Freezing one spin at a time: a lower bound for a C₁₆H₁₂ dication with two hexagons and one octagon in the Hubbard model

The neutral parent is C₁₆H₁₂, with the SMILES C1=CC=Cc2cc3ccccc3cc2C=C1. Its 16 carbons, numbered in that order, have one π orbital each, and the 18 bonds are 1–2–…–16, 1–16, 5–14 and 7–12. The Hamiltonian is H = −t Σ hᵢⱼ + U Σ nᵢ↑nᵢ↓, where hᵢⱼ = Σσ (c†ᵢσ cⱼσ + h.c.) hops along a bond. Here t = 1 and U = 6, so energies are in units of t.

We bound E₀, the lowest energy of this finite lattice model with 14 π electrons, from below using only 16×16 matrices.

Bounds are rounded outwards (lower ones down, upper ones up), unless marked “about”. Gaps and percentages come from the printed numbers.

The Hückel levels are ±2.404, ±2, ±1.618, ±1.543, ±1.210, ±1.157, ±0.618 and ±0.193, so 14 free electrons close a shell below a gap of 0.425. Minimizing the one-body part and the interaction separately gives about −21.10. From above, the best determinant found, which breaks spin symmetry with |n↑ − n↓| up to 0.89, gives −7.667 and a matrix-product state of bond dimension 200 gives E₀ ≤ −10.331, a correlation energy of 2.664.

Every multiplet has a state with seven electrons of each spin. Write H = H↑ + H↓, where H↑ has the up spins' one-body terms and half of the interaction. The down electrons don't move in H↑ (a Falicov–Kimball model), so its minimum is found by freezing them on seven atoms, raising those by 3, and filling the lowest seven levels. H↓ has the same minimum. There are 11,440 patterns, in 5,720 symmetry classes, and all were bounded in interval arithmetic in 0.7 s. These are the lowest eight and the highest two. A bond is cut if just one of its ends holds a frozen electron.

frozen on | equivalent patterns | bonds cut | moving electrons there | energy ≥
{1, 2, 4, 6, 8, 10, 15} | 2 | 12 | 0.70 | −5.9848
{1, 3, 4, 6, 8, 10, 15} | 2 | 12 | 0.69 | −5.9667
{1, 3, 4, 6, 8, 10, 16} | 2 | 10 | 0.64 | −5.9607
{1, 3, 4, 9, 11, 13, 15} | 2 | 12 | 0.68 | −5.9435
{1, 2, 4, 5, 11, 13, 15} | 2 | 11 | 0.70 | −5.9434
{1, 3, 4, 6, 8, 14, 15} | 2 | 11 | 0.69 | −5.9364
{1, 2, 4, 6, 9, 11, 15} | 2 | 12 | 0.70 | −5.9256
{1, 2, 3, 9, 11, 13, 15} | 2 | 10 | 0.62 | −5.9203
{2, 3, 4, 5, 6, 13, 14} | 2 | 4 | 0.76 | −4.5846
{1, 2, 3, 4, 5, 15, 16} | 2 | 3 | 0.47 | −4.4903

With {1, 2, 4, 6, 8, 10, 15} frozen, the filled levels are −2.069, −1.429, −0.732, −0.595, −0.542, −0.460 and −0.158, and the next is 0.906. Before rounding, the filled levels add up to the table's first energy, so E₀ ≥ 2×(−5.9848) = −11.9696. That closes 85% of the distance from −21.10 to the upper bound and leaves 62% of the correlation energy.

Nothing yet makes the frozen and the moving electrons share one density, as the two spins do at Sᶻ = 0 in any multiplet. Adding Σ wᵢ(nᵢ↑ − nᵢ↓) to H↑ and subtracting it from H↓ leaves H unchanged, and keeps the halves mirror images. A moving electron now pays wᵢ and a frozen one −wᵢ. The table gives mean densities per spin and atom for the pattern above, each rounded on its own, and tuned values of w, with w₁ = 0.

equivalent atoms | frozen | moving | trial state | w
1, 2 | 1 | 0.08 | 0.42 | 0
3, 16 | 0 | 0.84 | 0.43 | 0
4, 15 | 1 | 0.10 | 0.42 | −0.02
5, 14 | 0 | 0.60 | 0.42 | 0.07
6, 13 | 1/2 | 0.36 | 0.44 | −0.01
7, 12 | 0 | 0.60 | 0.43 | 0.09
8, 11 | 1/2 | 0.43 | 0.47 | 0
9, 10 | 1/2 | 0.48 | 0.47 | 0.02

lowest patterns now | bonds cut | filled levels' sum ≥ | Σw over the pattern | energy ≥
{1, 3, 4, 6, 12, 14, 16} | 12 | −5.6616 | 0.13 | −5.7916
{1, 2, 4, 5, 7, 13, 15} | 12 | −5.6814 | 0.11 | −5.7914
{3, 5, 6, 10, 12, 13, 15} | 12 | −5.6513 | 0.14 | −5.7913
{1, 3, 5, 6, 12, 13, 15} | 12 | −5.6688 | 0.12 | −5.7888
{3, 5, 6, 8, 12, 13, 15} | 12 | −5.6682 | 0.12 | −5.7882
{2, 4, 6, 7, 9, 13, 14} | 12 | −5.6473 | 0.14 | −5.7873

So E₀ ≥ 2×(−5.7916) = −11.5832, and the gap shrinks by 24%, to 47% of the correlation energy. For other U and electron numbers N the same steps give:

U | N | a lowest pattern at w = 0 | bonds cut | E₀ ≥ | with tuned w | E₀ ≤ (determinant)
−4 | 14 | {3, 5, 7, 9, 11, 13, 16} | 16 | −39.016 | −38.928 | −35.613
0.5 | 14 | {1, 2, 3, 4, 6, 13, 15} | 8 | −19.766 | −19.652 | −19.551
2 | 14 | {1, 2, 4, 6, 8, 10, 15} | 12 | −16.536 | −16.253 | −14.917
4 | 14 | {1, 2, 4, 6, 8, 10, 15} | 12 | −13.726 | −13.319 | −9.986
8 | 14 | {1, 3, 4, 6, 8, 10, 16} | 10 | −10.879 | −10.468 | −6.482
16 | 14 | {1, 3, 4, 6, 8, 10, 16} | 10 | −9.004 | −8.595 | −4.845
6 | 12 | {2, 3, 4, 6, 15, 16} | 6 | −14.005 | −13.480 | −9.281
6 | 16 | {1, 3, 5, 7, 9, 11, 13, 15} | 18 | −9.297 | −9.297 | −5.787